Deep tunnelling of CF₃ in 2-(trifluoromethyl)furan

The CF₃ group of 2-(trifluoromethyl)furan (SMILES FC(F)(F)c1ccco1) turns about its C–C bond. In cm⁻¹, on 2π-periodic functions,

H = −0.496 d²/dφ² + V, V = 535(1 − cos 3φ)/2 − 41(1 − cos 6φ)/2.

V was fitted to MP2/def2-TZVP energies along a relaxed scan, and F = 0.496 comes from the reduced moment of inertia; the rounded numbers define H.

The ground state, of energy E₀, has period 2π/3. The lowest level whose state gains a phase exp(2πi/3) over that angle lies higher by δ. Bound δ without subtracting two energies. All claims are about this model, not about experiment.

Bounds on E₀, δ and the integrals M and R are rounded outwards (lower ones down, upper ones up), but the tabulated q± and ψ± to the nearest. Ratios, percentages and bounds on δ come from the printed numbers.

Put θ = 3φ, let ψ be the ground state, and write M = ∫ψ² dθ and R = ∫ψ⁻² dθ over one period. Write the other state as fψ, with f(θ + 2π) = exp(2πi/3)f(θ). Then δ = min 4.464∫ψ²|f′|²/∫ψ²|f|². Over any period f changes by √3|f|, so by Cauchy–Schwarz 3|f|² ≤ R∫ψ²|f′|², and δ ≥ 13.392/(MR). Since 4·41 < 535, V rises all the way from θ = 0 to π, and ψ falls. Now try f = 1 + (exp(2πi/3) − 1)t, with t(θ) = R⁻¹∫₀^θ ψ⁻². It has |f|² = 1 − 3t(1 − t), and ψ²t ≤ θ/R up to π, so ∫ψ²|f|² ≥ M − 3π²/R and δ ≤ 13.392/(MR − 3π²).

A rough E₀ is enough. With c = cos θ, exp(4.5c) has local energy 136.104 − 247.412c + 131.396c² ≥ 19.63, which is Barta's lower bound. The state cos^18(θ/2) has ⟨c⟩ = 18/19 and energy 4.464·18²/140 + 535/38 − 41·37/(19·20) ≈ 10.331 + 14.079 − 3.992. So 19.63 ≤ E₀ ≤ 20.42.

Start at the barrier top with ψ = 1, ψ′ = 0, and follow ψ″ = qψ, q = (V − E₀)/4.464, into the well. By Sturm's comparison a larger q makes ψ larger. On 6 steps of 30°, use q₊ = (max V − 19.63)/4.464 or q₋ = (min V − 20.42)/4.464, with values of ψ± at each step's end:

θ | V | q₋ | q₊ | ψ₋ | ψ₊
180° to 150° | 535.0 to 488.9 | 104.9 | 115.5 | 107 | 139
150° to 120° | 488.9 to 370.5 | 78.42 | 105.1 | 11900 | 30500
120° to 90° | 370.5 to 226.5 | 46.16 | 78.60 | 480000 | 3410000
90° to 60° | 226.5 to 103.0 | 18.50 | 46.34 | 5870000 | 1.39×10⁸
60° to 30° | 103.0 to 25.6 | 1.158 | 18.68 | 2.08×10⁷ | 1.71×10⁹
30° to 0° | 25.6 to 0.0 | −4.574 | 1.335 | held | 6.17×10⁹

The first entries are cosh(10.24π/6) and cosh(10.74π/6). ψ₋ is held constant from the step on which it would turn down, since the true ψ keeps rising. Integrating exactly, M ≤ 2∫ψ₊² ≤ 1.77×10¹⁹ and R ≤ 2∫ψ₋⁻² ≤ 0.1953, which already proves δ ≥ 3.87×10⁻¹⁸ cm⁻¹. The table refines the steps, and its starred rows use 20.4114 ≤ E₀ ≤ 20.4119, from 15 plane waves and a Schur complement.

steps | M | R | δ | upper/lower | time
6 | [6.59×10¹⁴, 1.77×10¹⁹] | [0.1861, 0.1953] | [3.87×10⁻¹⁸, 1.10×10⁻¹³] | 28000 | 1 ms
20 | [3.12×10¹⁶, 6.85×10¹⁷] | [0.18616, 0.18715] | [1.04×10⁻¹⁶, 2.31×10⁻¹⁵] | 22 | 3 ms
100 | [1.05×10¹⁷, 2.10×10¹⁷] | [0.18623, 0.18648] | [3.41×10⁻¹⁶, 6.85×10⁻¹⁶] | 2.0 | 9 ms
500 | [1.34×10¹⁷, 1.66×10¹⁷] | [0.18626, 0.18643] | [4.32×10⁻¹⁶, 5.37×10⁻¹⁶] | 1.24 | 40 ms
2500 | [1.40×10¹⁷, 1.58×10¹⁷] | [0.18627, 0.18642] | [4.54×10⁻¹⁶, 5.14×10⁻¹⁶] | 1.13 | 200 ms
2500* | [1.409×10¹⁷, 1.444×10¹⁷] | [0.1864140, 0.1864180] | [4.97×10⁻¹⁶, 5.10×10⁻¹⁶] | 1.026 | 200 ms
20000* | [1.4243×10¹⁷, 1.4288×10¹⁷] | [0.18641570, 0.18641627] | [5.027×10⁻¹⁶, 5.044×10⁻¹⁶] | 1.0034 | 1.5 s

At 2500 steps the rough E₀ accounts for 79% of ln(upper/lower). In the end E₀ is known to 0.0005 cm⁻¹ and δ to 1.7×10⁻¹⁸, or 0.34% of itself; subtraction would need both levels to 20 digits (uncertified, it gives 5.0360×10⁻¹⁶). Half a tunnelling period of the CF₃ group in 2-(trifluoromethyl)furan is about 33000 s. Mathieu's deep-well formula 26.784·√(2/π)·s^(3/4)·exp(−4√s), with s = 535/4.464 ≈ 119.848 and the term −41(1 − cos 6φ)/2 ignored, gives 7.43×10⁻¹⁷, or 0.148 times the lower bound.

Gaps and ratios use the printed bounds unless stated. Intermediate decimals and uncertified values are each rounded from full precision. The final bounds are the row with 20000 steps, and the worked staircase is the first row.